Diamagnetism and the Landau bound combined

(a) A particle in the plane has H = Π² + V, where Π = p − A and ħ = 2m = 1. The field curl A is B = 8r², and V = r⁴/2 + r²/2. Enclose its lowest energy E₀ over all angular momenta.
(b) As in (a), with V = r⁴/2 + r².
(c) As in (a), with V = r⁴/2 + 4r².

Bounds are rounded outwards (lower ones down, upper ones up). Gaps and percentages come from the rounded numbers as printed.

(a) As [Π₁, Π₂] = iB, Π² − B is a square. By the diamagnetic inequality also Π² ≥ div W − W² for any radial field W, with div W = W′ + W/r. Mixing them in shares θ and 1 − θ gives H ≥ U = V + θB + (1 − θ)(div W − W²).

θ = 1 has U = r⁴/2 + 17r²/2, and so E₀ ≥ 0.

θ = 0 with W = r²/4 + r has
  U = r⁴/2 + r²/2 + (−r⁴/16 − r³/2 − r² + 3r/4 + 2) = 7r⁴/16 − r³/2 − r²/2 + 3r/4 + 2
  U − 2 = 7r⁴/16 − r³/2 − r²/2 + 3r/4 = r(r − 1)²(7r/16 + 21/64) + (3/64)r(r − 3)² ≥ 0
so E₀ ≥ 2.

θ = 1/2 with W = 3r has
  U = r⁴/2 + r²/2 + (1/2)·8r² + (1/2)(6 − 9r²) = r⁴/2 + 3
  U − 3 = r⁴/2 ≥ 0
so E₀ ≥ 3.

Upper bound. Take A azimuthal, of size 2r³. Radial states see the potential 4r⁶ + r⁴/2 + r²/2. Take ψ = (1 + 3r²/2)φ with φ = e^(−9r²/4), so that ψ′/φ = −27r³/4 − 3r/2. Averaging over the normalized φ², ⟨rⁿ⁺²⟩/⟨rⁿ⟩ = (n + 2)/9, so ⟨r²⟩ = 2/9, ⟨r⁴⟩ = 8/81, ⟨r⁶⟩ = 16/243, ⟨r⁸⟩ = 128/2187 and ⟨r¹⁰⟩ = 1280/19683. Then
  norm = ⟨9r⁴/4 + 3r² + 1⟩ = 2/9 + 2/3 + 1 = 17/9
  kinetic = ⟨729r⁶/16 + 81r⁴/4 + 9r²/4⟩ = 3 + 2 + 1/2 = 11/2
  potential = ⟨9r¹⁰ + 105r⁸/8 + 53r⁶/8 + 2r⁴ + r²/2⟩ = 1280/2187 + 560/729 + 106/243 + 16/81 + 1/9 = 4589/2187
and E₀ ≤ (11/2 + 4589/2187)/(17/9) = 1955/486 < 4.023.

So 3.000 ≤ E₀ ≤ 4.023, a gap of 28% of ⟨Π²⟩ (3.70). Numerically (uncertified) E₀ ≈ 3.9964. On the same scale the lower bounds 0.000, 2.000 and 3.000 miss it by 108%, 54% and 27%, and the upper by 0.72%.

(b) θ = 1 has U = r⁴/2 + 9r², and so E₀ ≥ 0.

θ = 0 with W = 4r/3 has
  U = r⁴/2 + r² + (8/3 − 16r²/9) = r⁴/2 − 7r²/9 + 8/3
  U − 7/3 = r⁴/2 − 7r²/9 + 1/3 = (1/2)(r² − 7/9)² + 5/162 ≥ 0
so E₀ ≥ 7/3 > 2.33.

θ = 1/3 with W = 5r/2 has
  U = r⁴/2 + r² + (1/3)·8r² + (2/3)(5 − 25r²/4) = r⁴/2 − r²/2 + 10/3
  U − 16/5 = r⁴/2 − r²/2 + 2/15 = (1/2)(r² − 1/2)² + 1/120 ≥ 0
so E₀ ≥ 16/5 = 3.2.

Upper bound. Take A azimuthal, of size 2r³. Radial states see the potential 4r⁶ + r⁴/2 + r². Take ψ = (1 + 2r²)φ with φ = e^(−5r²/2), so that ψ′/φ = −10r³ − r. Averaging over the normalized φ², ⟨rⁿ⁺²⟩/⟨rⁿ⟩ = (n + 2)/10, so ⟨r²⟩ = 1/5, ⟨r⁴⟩ = 2/25, ⟨r⁶⟩ = 6/125, ⟨r⁸⟩ = 24/625 and ⟨r¹⁰⟩ = 24/625. Then
  norm = ⟨4r⁴ + 4r² + 1⟩ = 8/25 + 4/5 + 1 = 53/25
  kinetic = ⟨100r⁶ + 20r⁴ + r²⟩ = 24/5 + 8/5 + 1/5 = 33/5
  potential = ⟨16r¹⁰ + 18r⁸ + 10r⁶ + 9r⁴/2 + r²⟩ = 384/625 + 432/625 + 12/25 + 9/25 + 1/5 = 1466/625
and E₀ ≤ (33/5 + 1466/625)/(53/25) = 5591/1325 < 4.22.

So 3.20 ≤ E₀ ≤ 4.22, a gap of 27% of ⟨Π²⟩ (3.71). Numerically (uncertified) E₀ ≈ 4.175. On the same scale the lower bounds 0.00, 2.33 and 3.20 miss it by 113%, 50% and 26%, and the upper by 1.2%.

(c) θ = 1 has U = r⁴/2 + 12r², and so E₀ ≥ 0.

θ = 0 with W = 13r/6 has
  U = r⁴/2 + 4r² + (13/3 − 169r²/36) = r⁴/2 − 25r²/36 + 13/3
  U − 391/96 = r⁴/2 − 25r²/36 + 25/96 = (25/54)(r² − 3/4)² + r⁴/27 ≥ 0
so E₀ ≥ 391/96 > 4.072.

θ = 1/4 with W = r²/6 + 17r/6 has
  U = r⁴/2 + 4r² + (1/4)·8r² + (3/4)(−r⁴/36 − 17r³/18 − 289r²/36 + r/2 + 17/3) = 23r⁴/48 − 17r³/24 − r²/48 + 3r/8 + 17/4
  U − 17/4 = 23r⁴/48 − 17r³/24 − r²/48 + 3r/8 = r(r − 1)²(23r/48 + 1/4) + r/8 ≥ 0
so E₀ ≥ 17/4 = 4.25.

Upper bound. Take A azimuthal, of size 2r³. Radial states see the potential 4r⁶ + r⁴/2 + 4r². Take ψ = (1 + 3r²/2)φ with φ = e^(−5r²/2), so that ψ′/φ = −15r³/2 − 2r. Averaging over the normalized φ², ⟨rⁿ⁺²⟩/⟨rⁿ⟩ = (n + 2)/10, so ⟨r²⟩ = 1/5, ⟨r⁴⟩ = 2/25, ⟨r⁶⟩ = 6/125, ⟨r⁸⟩ = 24/625 and ⟨r¹⁰⟩ = 24/625. Then
  norm = ⟨9r⁴/4 + 3r² + 1⟩ = 9/50 + 3/5 + 1 = 89/50
  kinetic = ⟨225r⁶/4 + 30r⁴ + 4r²⟩ = 27/10 + 12/5 + 4/5 = 59/10
  potential = ⟨9r¹⁰ + 105r⁸/8 + 29r⁶/2 + 25r⁴/2 + 4r²⟩ = 216/625 + 63/125 + 87/125 + 1 + 4/5 = 2091/625
and E₀ ≤ (59/10 + 2091/625)/(89/50) = 11557/2225 < 5.195.

So 4.250 ≤ E₀ ≤ 5.195, a gap of 25% of ⟨Π²⟩ (3.82). Numerically (uncertified) E₀ ≈ 5.1775. On the same scale the lower bounds 0.000, 4.072 and 4.250 miss it by 136%, 29% and 24%, and the upper by 0.46%.